The order of the levels of a one-electron model of Xe²⁺

In the continuum in three dimensions, H = −½∇² + V(r) in atomic units, with V(r) = −(3 + 51/(1 + 3.8(e^(1.4r) − 1)))/r. The parameters are round model values. A level's label starts with its number of radial nodes plus ℓ + 1. In what order do the bound levels come, as 52 spin-½ particles fill them, and how short a proof does each step have?

Bounds are rounded outwards (lower ones down, upper ones up), and each staircase's heights away from the curve that it bounds, sometimes with an extra margin. Gaps between levels come from the printed numbers.

At a fixed energy ε, w = √r times the radial function obeys w″ = Qw in the variable ln r, with Q = (ℓ + ½)² + 2r²(V − ε). By Sturm's theorem its zeros count the sector's levels below ε, and raising Q can only remove zeros. So a staircase above Q can prove that one level is below ε, and a staircase below Q that the next is above. The table lists consecutive levels from a validated integration, leaving out the deepest, with the running number of states. It then gives the gap to the next level, between the middles of their intervals and relative to the lower one's binding energy, a separating ε, and the fewest steps found for the two staircases, with at most 60 each and round radii.

level | E between | states | gap | ε | steps
3p | −33.29 and −33.28 | 18 | 26% | −27 | 24 + 21
3d | −24.56 and −24.55 | 28 | 69% | −16 | 8 + 12
4s | −7.569 and −7.568 | 30 | 21% | – | none found
4p | −5.978 and −5.977 | 36 | 47% | −4 | 20 + 24
4d | −3.197 and −3.196 | 46 | 52% | −2.4 | 23 + 24
5s | −1.547 and −1.546 | 48 | 27% | – | none found
5p | −1.137 and −1.136 | 54 | 49% | −0.7 | 14 + 19
5d | −0.5825 and −0.5824 | 64 | 5.3% | – | none found
6s | −0.5515 and −0.5514 | 66 | 19% | – | none found
6p | −0.4489 and −0.4488 | 72 | – | – | –
In this model the 52 particles leave two places free in 5p.

Two of these pairs of staircases are written out below. On a step of height ±k², let a be k times its length in ln r. Then y = w′/w becomes k(y + k tanh a)/(k + y tanh a) for +k², and k(y − k tan a)/(k + y tan a) for −k². A finite first step starts w at y = k, and the last step adds a zero if it's entered with y < −k. A wall is an infinitely high step, which starts w at zero or ends the count. Each row gives the radius where a step ends, its height (proved in interval arithmetic), a, the new y and the zeros so far. The proof itself uses unrounded a and y.

For 3d < −16, Q = 6.25 − 6r + 32r² − 510r/(19e^(1.4r) − 14), and a staircase above Q must give at least one zero:
r | height | a | y | zeros
0.072 | 6.26 | – | 2.502 | 0
0.12 | 0.75 | 0.4424 | 1.300 | 0
0.17 | −1.22 | 0.3847 | 0.5778 | 0
0.35 | −2.42 | 1.123 | −1.502 | 0
0.44 | −0.79 | 0.2034 | −2.586 | 0
0.58 | 3.27 | 0.4996 | −5.157 | 0
0.95 | 21.06 | 2.264 | 6.676 | 1
∞ | wall | – | – | 1

For 4s > −16, Q = 0.25 − 6r + 32r² − 510r/(19e^(1.4r) − 14), and a staircase below Q must give at most three zeros:
r | height | a | y | zeros
0.0013 | 0.11 | – | 0.3317 | 0
0.0032 | −0.09 | 0.2702 | 0.1903 | 0
0.0057 | −0.35 | 0.3415 | −0.01796 | 0
0.009 | −0.68 | 0.3767 | −0.3471 | 0
0.0135 | −1.11 | 0.4272 | −0.9726 | 0
0.0215 | −1.83 | 0.6295 | −4.111 | 0
0.058 | −4.47 | 2.098 | −0.1107 | 1
0.083 | −5.8 | 0.8631 | −3.092 | 1
0.49 | −9.09 | 5.353 | 0.4000 | 3
0.62 | −5.54 | 0.5539 | −0.9552 | 3
0.79 | −1.29 | 0.2752 | −1.673 | 3
∞ | 6.2 | – | k ≈ 2.490 | 3

For 5p < −0.7, Q = 2.25 − 6r + 1.4r² − 510r/(19e^(1.4r) − 14), and a staircase above Q must give at least four zeros:
r | height | a | y | zeros
0.0245 | 2.3 | – | 1.517 | 0
0.041 | −0.1 | 0.1628 | 0.8192 | 0
0.059 | −1.4 | 0.4306 | 0.2091 | 0
0.084 | −2.6 | 0.5696 | −0.7604 | 0
0.19 | −4 | 1.632 | 4.420 | 1
0.245 | −7.8 | 0.7100 | 0.8553 | 1
0.37 | −8.9 | 1.230 | −4.177 | 1
1.05 | −10.3 | 3.348 | −6.658 | 2
2.15 | −7.1 | 1.910 | 0.1116 | 3
2.7 | −5.4 | 0.5293 | −1.214 | 3
3.4 | −2.7 | 0.3788 | −2.645 | 3
4.3 | 2.1 | 0.3403 | −5.404 | 3
6.5 | 22.4 | 1.956 | 8.837 | 4
∞ | wall | – | – | 4

For 5d > −0.7, Q = 6.25 − 6r + 1.4r² − 510r/(19e^(1.4r) − 14), and a staircase below Q must give at most two zeros:
r | height | a | y | zeros
0.052 | 1.82 | – | 1.349 | 0
0.072 | 0.59 | 0.2500 | 1.075 | 0
0.089 | −0.31 | 0.1180 | 0.8209 | 0
0.105 | −1.06 | 0.1702 | 0.5664 | 0
0.125 | −1.87 | 0.2384 | 0.2126 | 0
0.145 | −2.57 | 0.2379 | −0.1707 | 0
0.17 | −3.31 | 0.2894 | −0.7329 | 0
0.2 | −4.06 | 0.3275 | −1.617 | 0
0.25 | −5 | 0.4990 | −4.680 | 0
1.25 | −7.05 | 4.273 | 3.753 | 2
1.55 | −5.75 | 0.5158 | 1.268 | 2
1.8 | −4.88 | 0.3303 | 0.4266 | 2
2.1 | −4.15 | 0.3140 | −0.2201 | 2
2.45 | −3.28 | 0.2792 | −0.7659 | 2
2.8 | −2.23 | 0.1994 | −1.191 | 2
3.3 | −1.09 | 0.1715 | −1.710 | 2
4 | 0.81 | 0.1731 | −2.307 | 2
5.3 | 4.25 | 0.5801 | −2.964 | 2
∞ | 13.69 | – | k ≈ 3.700 | 2